Eight pairs in 16 levels of a rectangular box, with repulsive pairing

A grain has 16 twofold levels at ε₁, …, ε₁₆ = 0, 1.4, 1.6, 2.7, 4.6, 6.5, 6.7, 8.1, 8.5, 8.7, 10.6, 11.2, 12.7, 13.2, 13.8, 15. With b_i† creating a pair in level i and n_i = b_i†b_i = 0 or 1, H = Σ 2ε_i n_i − Σ G_ij b_i†b_j, where G_ij = −3 for all i and j. Bound the lowest energy E of 16 electrons that are all paired (12,870 states).

After allowing for any numerical error, bounds are rounded outwards (lower ones down, upper ones up). Gaps come from the printed numbers.

The best single filling of eight levels gives E ≤ 63.2 + 24 = 87.2. Second-order perturbation theory lowers that by 3²/0.8 + 3²/1.2 + 3²/3.6 + 3²/4 + … (64 terms) ≈ 64.297, to 22.903, which the bounds below show to be under E. ⟨H⟩ is linear in the positive matrix P_ij = ⟨b_i†b_j⟩ of trace 8, and a single pair's energies are ≥ 0.49, 2.97, 4.13, 6.51, …, so E ≥ 8·0.49 = 3.92. Yang's cap of 8·9/16 = 9/2 on P's eigenvalues gives E ≥ (9/2)·0.49 + (7/2)·2.97 ≥ 12.60.

Projected BCS gives E ≤ 76.464 and diagonalization gives E ≤ 74.862, a gain of 12.338 on the single filling, and gaps are shares of that. Minimizing ⟨H⟩ under more and more conditions that every state obeys (⪰ 0 marks a Gram matrix) gives lower bounds:
(1) P ⪰ 0, ⟨n_i⟩ ≤ 1 and Σ⟨n_i⟩ = 8 (136 moments, 40 ms): E ≥ 63.199, gap 95%. This optimum has |P(4,5)| = 0.32, above √((1 − ⟨n₄⟩)(1 − ⟨n₅⟩)) = √((1 − 1.00)(1 − 1.00)), which (2) forbids.
(2) Holes, ⟨b_i b_j†⟩ ⪰ 0 (136 moments, 40 ms): E ≥ 74.634, gap 1.8%.
(3) Positive density matrices for all 120 sets of two levels (256 moments, 0.3 s): E ≥ 74.634, no gain to these digits.
(4) ⟨n_i n_j⟩ ⪰ 0 and Σ_j ⟨n_i n_j⟩ = 8⟨n_i⟩ (256 moments, 0.4 s): E ≥ 74.634, no gain to these digits. This optimum violates (5), with the eigenvalue −0.031 at k = 8.
(5) The 32 matrices ⟨m b_i†b_j + (1 − m) b_j b_i†⟩ ⪰ 0, with m = n_k or 1 − n_k and i, j ≠ k (256 moments, 0.6 s): E ≥ 74.643, gap 1.8%.
(6) Both halves of (5) separately, with Σ_(k≠i,j) ⟨n_k b_i†b_j⟩ = 7 P_ij for i ≠ j (1,936 moments, 4 s): E ≥ 74.745, gap 0.95%.
At (5), dropping (2) gives 73.993, (3) gives 74.634 and (4) gives 74.641.

Some of the moments at some of these optima (uncertified), beside the trial states':
optimum | (1) | (2) | (4) | (6) | projected BCS | diagonalization
⟨n₁⟩ | 1.00 | 0.98 | 0.98 | 0.98 | 0.98 | 0.98
⟨n₅⟩ | 1.00 | 0.96 | 0.96 | 0.96 | 0.97 | 0.96
⟨n₆⟩ | 1.00 | 0.93 | 0.93 | 0.93 | 0.96 | 0.94
⟨n₇⟩ | 1.00 | 0.93 | 0.93 | 0.93 | 0.96 | 0.93
⟨n₈⟩ | 1.00 | 0.84 | 0.84 | 0.83 | 0.95 | 0.81
⟨n₉⟩ | 0.00 | 0.14 | 0.14 | 0.15 | 0.04 | 0.16
⟨n₁₀⟩ | 0.00 | 0.10 | 0.10 | 0.10 | 0.04 | 0.10
⟨n₁₁⟩ | 0.00 | 0.05 | 0.05 | 0.05 | 0.03 | 0.05
⟨n₁₂⟩ | 0.00 | 0.04 | 0.04 | 0.04 | 0.03 | 0.04
⟨n₁₆⟩ | 0.00 | 0.02 | 0.02 | 0.02 | 0.02 | 0.02
P(8,1) | −0.16 | 0.04 | 0.04 | 0.03 | 0.03 | 0.03
P(8,7) | −0.18 | 0.09 | 0.09 | 0.09 | 0.04 | 0.07
P(8,9) | 0.00 | −0.31 | −0.31 | −0.31 | −0.09 | −0.31
P(8,10) | 0.00 | −0.22 | −0.22 | −0.21 | −0.09 | −0.21
P(8,16) | 0.00 | −0.04 | −0.04 | −0.04 | −0.06 | −0.04
P's top eigenvalue | 1.36 | 1.62 | 1.62 | 1.58 | 1.36 | 1.54

In all, E is 74.745 to 74.862, with the lower bound from step (6), whose own certificate isn't printed. Other sectors are bounded by separate runs of step (6) and of the trial states. A single electron added to level 9 blocks it and brings ε = 8.5, for an energy of 84.682 to 84.780, while 8 pairs have 74.745 to 74.862 and 9 have 94.926 to 95.027. The first minus the mean of the other two, an odd–even difference, is −0.263 to −0.055, so this odd state lies below the paired states' mean.